Ground-state conditions on ⟨X⟩ for the transverse-field Ising antiferromagnet on the triangle-decorated hyperhoneycomb lattice, J = (1, 1, 1, 1), h = 1.5

Spins 1/2 with Pauli matrices X, Y, Z sit on the infinite hyperhoneycomb lattice with an extra site joined to both ends of every bond. Its 3D cell has ten sites (A1 to A4, B1, B2, C1 to C4), and A4(0,0,1) is A4 shifted by (0,0,1) cells. Each cell's 18 bonds form four symmetry classes:
class 1, J₁ = 1: A1–A4(0,0,1), A2–A3 (original bonds, making dimers)
class 2, J₂ = 1: A1–B1, A2–B2, A3–B2, A4–B1(0,0,−1) (making three-site paths)
class 3, J₃ = 1: A1–A2, A1–A2(0,1,0), A3–A4, A3–A4(1,0,0) (original bonds, making chains)
class 4, J₄ = 1: A1–C1, A1–C2, A2–C1, A2–C2(0,−1,0), A3–C3(1,0,0), A3–C4, A4–C3, A4–C4 (making chains)
H = Σ J ZᵢZⱼ − h Σ Xᵢ counts each bond once, with h = 1.5. Bound x(B), the mean of ⟨X⟩ over the B sites, from both sides, for every periodic state that has the least energy per site, e.

Bounds and ranges are rounded outwards (lower ends down, upper ends up). Widths and percentages come from the printed numbers.

Let z₁, z₂, z₃, z₄ be the means of ⟨ZZ⟩ over each class and x(A), x(B), x(C) those of ⟨X⟩ over each letter's sites. Then e = 0.2 z₁ + 0.4 z₂ + 0.4 z₃ + 0.8 z₄ − 0.6 x(A) − 0.3 x(B) − 0.6 x(C). A ground state is stationary, ⟨[H, O]⟩ = 0 for any local O. It is also stable, ⟨P†[H, P]⟩ ≥ 0, as no local operator P can lower its energy (Bratteli–Kishimoto–Robinson). Both conditions are linear in the state, so they survive averaging over symmetries.

Call B1 site 0 and its neighbours A1, A4(0,0,1) sites 1 to 2. Then
  [H, Z₀]/2i = 1.5 Y₀
  [H, Y₀]/2i = −1.5 Z₀ − X₀Z₁ − X₀Z₂
For P = aZ₀ + ibY₀, stability reads a²(1.5 x(B)) + 2ab(1.5) + b²(1.5 x(B) − 2z₂) ≥ 0 for all real a and b. So x(B) > 0 and, since |⟨ZZ⟩| ≤ 1, the determinant gives 1.5 x(B)² + 2x(B) ≥ 1.5. That alone proves x(B) ≥ 0.535.
Stationarity of Y₀Z₁, with equivalent strings merged, is
  −x(B) + 1.5 ⟨Y₀Y₁⟩ − 1.5 z₂ − ⟨X₀Z₁Z₂⟩ = 0.

Any state bounds e from above. These repeat a unit along the given cell vectors, perhaps with commuting or disjoint gates on top, so that interval arithmetic can evaluate them on the infinite lattice.
optimized unit | repeated by | e ≤
ten unentangled spins | (1,0,0) (0,1,0) (0,0,1) | −1.65 + 10⁻⁶
ten spins with 18 commuting gates exp(−iθSᶻSᶻ), one a bond, in local axes | (1,0,0) (0,1,0) (0,0,1) | −1.7037
two 10-site clusters | (1,1,0) (1,0,−1) (1,−1,0) | −1.6895
two 10-site clusters joined by five 4-site gates | (1,1,0) (1,0,−1) (1,−1,0) | −1.7198

The matrix ⟨P†Q⟩ over any list of operators is positive semidefinite in every state. A ground state averaged over symmetries keeps its energy, so entries can be equated under translations and 16 point operations, and many vanish or coincide by spin symmetries and time reversal. Optimizing over the remaining entries, or moments, is a semidefinite program, whose dual certificate is verified in interval arithmetic. Lists are centred on A1, B1 and C1, with 1 included, and reach is the sum of an operator's sites' distances from the centre, in bonds. This positivity uses X, Y, Z to reach 3 (129+81+81); H's own bond strings to reach 3 (21+11+11); other Pauli strings on bonds to reach 2 (72+24+24). Stability uses X, Y, Z to reach 1 (21+9+9); bond strings to reach 1 (54+18+18). The equations come from those short products O of two listed operators whose commutator needs no new moment. Each row minimizes and maximizes x(B), and also e where no trial energy is assumed.
row | constraints | moments | equations | x(B) | width, of the possible 2 | e | seconds for x(B)
1 | positivity, and e at most the unentangled state's | 1325 | 0 | 0.561 to 1.000 | 22% | ≥ −1.7324 | 2
2 | positivity, and e at most the best trial state's | 1325 | 0 | 0.851 to 0.994 | 7.2% | ≥ −1.7324 | 3
3 | positivity and stationarity, with no trial state | 1325 | 75 | −1.000 to 1.000 | 100% | −1.7312 to 2.1884 | 2
4 | row 3, and stability for P on one site | 1325 | 75 | 0.709 to 0.987 | 14% | −1.7312 to −1.5259 | 3
5 | row 3, and stability for sums of one-site operators | 1325 | 75 | 0.787 to 0.983 | 9.8% | −1.7312 to −1.6171 | 3
6 | row 5, with bond strings in those sums | 1467 | 108 | 0.904 to 0.970 | 3.3% | −1.7309 to −1.7046 | 5
7 | row 6 without stationarity | 1467 | 0 | 0.885 to 0.975 | 4.5% | −1.7323 to −1.7003 | 5
8 | row 6, and e at most the best trial state's | 1467 | 108 | 0.913 to 0.969 | 2.8% | ≥ −1.7309 | 5
9 | row 8 with longer lists | 3535 | 274 | 0.918 to 0.967 | 2.5% | ≥ −1.7297 | 52

Row 9 takes H's own bond strings to reach 6 (63+39+39); other Pauli strings on bonds to reach 3 (168+88+88) for positivity and X, Y, Z to reach 2 (57+33+33) for stability. The trial energy alone (row 2) leaves a window of 0.143, stability and stationarity alone (row 6) leave 0.066, and together (row 8) they leave 0.056. With no wavefunction at all, the conditions prove e ≤ −1.7046, which beats the unentangled state but not the best one.

The rows' certificates aren't printed. Row 9 gives the best lower bound on e, and a trial state the best upper one. So −1.7297 ≤ e ≤ −1.7198, which is 0.0698 to 0.0797 below the unentangled state's −1.65.
The result is 0.918 ≤ x(B) ≤ 0.967, from row 9. The unentangled state has 1.000, which is ruled out, and the best trial state has 0.935. Row 8 also bounds other symmetry-averaged means:
mean | proved range
z₁ | −0.518 to −0.143
z₂ | −0.245 to −0.117
z₃ | −0.515 to −0.169
ZZ on A1–B2 (2 steps apart) | −0.004 to 0.137
ZZ on A1–C1(0,1,0) (2 steps apart) | −0.017 to 0.140
ZZ on A1–B1(0,1,0) (3 steps apart) | −0.148 to 0.079

At other fields, row 6 needs no trial state to give:
h | x(B) | e | width of e's range, relative to its lower end
0.5 | 0.362 to 0.987 | −0.9342 to −0.8445 | 9.6%
1 | 0.739 to 0.976 | −1.3114 to −1.2531 | 4.4%
2 | 0.951 to 0.969 | −2.1830 to −2.1710 | 0.55%
2.5 | 0.969 to 0.974 | −2.6518 to −2.6468 | 0.19%
3.5 | 0.983 to 0.985 | −3.6133 to −3.6119 | 0.039%